Spin-3/2 Ising model on the lattice of A15 chains, with J₁, J₂ and D

The infinite lattice of A15 chains has sites (0,2,−1), (2,−1,0), (2,1,0), (0,2,1), (−1,0,2), (1,0,2), repeated with periods (4,0,0), (0,4,0) and (0,0,4), with metric R² = x² + y² + z². Each site has a doubled spin S = ±1 or ±3, and H = Σ J SᵢSⱼ + Σ D Sᵢ², counting each pair once, with couplings labelled by symmetry class.

class | R² | example | pairs per site
1 | 4 | (2,−1,0) to (2,1,0) | 1
2 | 6 | (2,1,0) to (0,2,1) | 4

Bound the ground-state energy per site, E₀, for (J₁, J₂, D) = (−4, 3, 7), (3, 2, 1) and (−3, 2, 2).

With spatial averages Q = ⟨S²⟩ and C = ⟨SᵢSⱼ⟩, the energy per site is E = J₁C₁ + 4J₂C₂ + DQ. An inequality that holds in every state of a small cluster can be averaged over all the cluster's symmetry images. That makes it a linear constraint on these moments in any configuration, periodic or not. Below, a, b, c, … are the values on a cluster's sites, in order, and brackets give the classes of their pairs. Each step adds a constraint that the last optimum violates, and minimizes E again. The steps were picked from a wider search, with the final certificate known.

For (−4, 3, 7), E = 7Q − 4C₁ + 12C₂. Term by term, E ≥ −137 at the moments (Q, C₁, C₂) = (1, 9, −9).
On the pair a (2,1,0), b (0,2,1) [in class 2], ⟨(a+b)²⟩ = 2Q + 2C₂, so L₁ = Q + C₂ ≥ 0. It was −8 at the last optimum; now linear programming gives E ≥ −81 at (9, 9, −9).
On the equilateral triangle a (2,1,0), b (0,2,1), c (1,0,2) [all pairs in class 2], ⟨(a+b+c)²⟩ = 3Q + 6C₂ ≥ 1, as the sum is odd, so L₂ = −1 + 3Q + 6C₂ ≥ 0. It was −28; now E ≥ −33 at (1, 9, −1/3).
On (2,−1,0), (2,1,0) [in class 1], ⟨(a−b)²⟩ = 2Q − 2C₁, so L₃ = Q − C₁ ≥ 0. It was −8; now E ≥ −25 at (9, 9, −13/3).
On the sites of L₂, ab + ac + bc ≥ −9 in all 4³ states, so L₄ = 3 + C₂ ≥ 0. It was −4/3; now E ≥ −17 at (19/3, 19/3, −3).
The certificate is E + 17 = L₂ + 4L₃ + 6L₄, in which no term is negative. From above, a search of periodic cells suggests S = −3 where x ≡ 0 mod 4; S = +3 for 1, 3; otherwise S = +1 (6-site cell). Per cell SᵢSⱼ sums to 38 over 6 and −72 over 24 pairs, which matches the optimum, so E₀ = −17.
Relative to the ordering energy (a uniformly random configuration’s energy minus this one’s), 35 + 17 = 52, the gap went 231%, 123%, 31%, 15%, 0, and dropping one constraint reopens it to 19% (L₂), 31% (L₃) or 15% (L₄). For general couplings the multipliers are (J₁ + D)/3 on L₂, −J₁ on L₃ and 4J₂ − 2J₁ − 2D on L₄. Varying D alone, the proof holds for 4 ≤ D ≤ 10. Below 4 the structure is beaten by S = +3 where y ≡ 1 mod 2; otherwise S = −3 (6-site cell), with moments (9, 9, −3).

For (3, 2, 1), E = Q + 3C₁ + 8C₂. With L₁ to L₄, E ≥ −134/3 at (19/3, −9, −3).
On the sites of L₃, ⟨(a+b)²⟩ = 2Q + 2C₁, so L₅ = Q + C₁ ≥ 0. It was −8/3; now E ≥ −42 at (9, −9, −3).
On (2,−1,0), (2,1,0), (1,0,2) [ab in class 1; ac, bc in 2], (a+b+c)² ≥ 1 gives L₆ = −1 + 3Q + 2C₁ + 4C₂ ≥ 0. It was −4; now E ≥ −36 at (9, −7, −3).
On the tetrahedron a (2,−1,0), b (2,1,0), c (1,0,2), d (3,0,2) [ab, cd in 1; ac, ad, bc, bd in 2], ⟨(a+b+c+d)²⟩ = 4Q + 4C₁ + 8C₂, so L₇ = Q + C₁ + 2C₂ ≥ 0. It was −4; now E ≥ −24 at (9, −3, −3).
The certificate is E + 24 = 2L₄ + 3L₇ + 2(9 − Q). Take S = −3 where 2x + y + z ≡ 0, 5, 7 mod 8; otherwise S = +3 (12-site cell). Per cell SᵢSⱼ sums to −36 over 12 and −144 over 48 pairs, which matches the optimum, so E₀ = −24.
Relative to the ordering energy, 5 + 24 = 29, the gap went 71%, 62%, 41%, 0, and dropping one constraint reopens it to 9.2% (L₄) or 41% (L₇). As C₁ = −3 − 2L₄ + L₇ + (9 − Q), any configuration within ε of E₀ has −3 − ε ≤ C₁ ≤ −3 + (1/2)ε.

For (−3, 2, 2), E = 2Q − 3C₁ + 8C₂. With L₁ to L₇, E ≥ −33 at (9, 9, −3).
The certificate is E + 33 = 2L₃ + 8L₄ + (9 − C₁). Take S = +3 where y ≡ 1 mod 2; otherwise S = −3 (6-site cell). Per cell SᵢSⱼ sums to 54 over 6 and −72 over 24 pairs, which matches the optimum, so E₀ = −33.
Relative to the ordering energy, 10 + 33 = 43, dropping one constraint reopens the gap to 12% (L₃) or 25% (L₄). For general couplings the multipliers are D on L₃, 4J₂ on L₄ and −J₁ − D on (9 − C₁). Varying D alone, the proof holds for 0 ≤ D ≤ 3. Above 3 the structure is beaten by S = −3 where x ≡ 0 mod 4; S = +3 for 1, 3; otherwise S = +1 (6-site cell), with moments (19/3, 19/3, −3).

The searches whose results were kept took 0.08 s.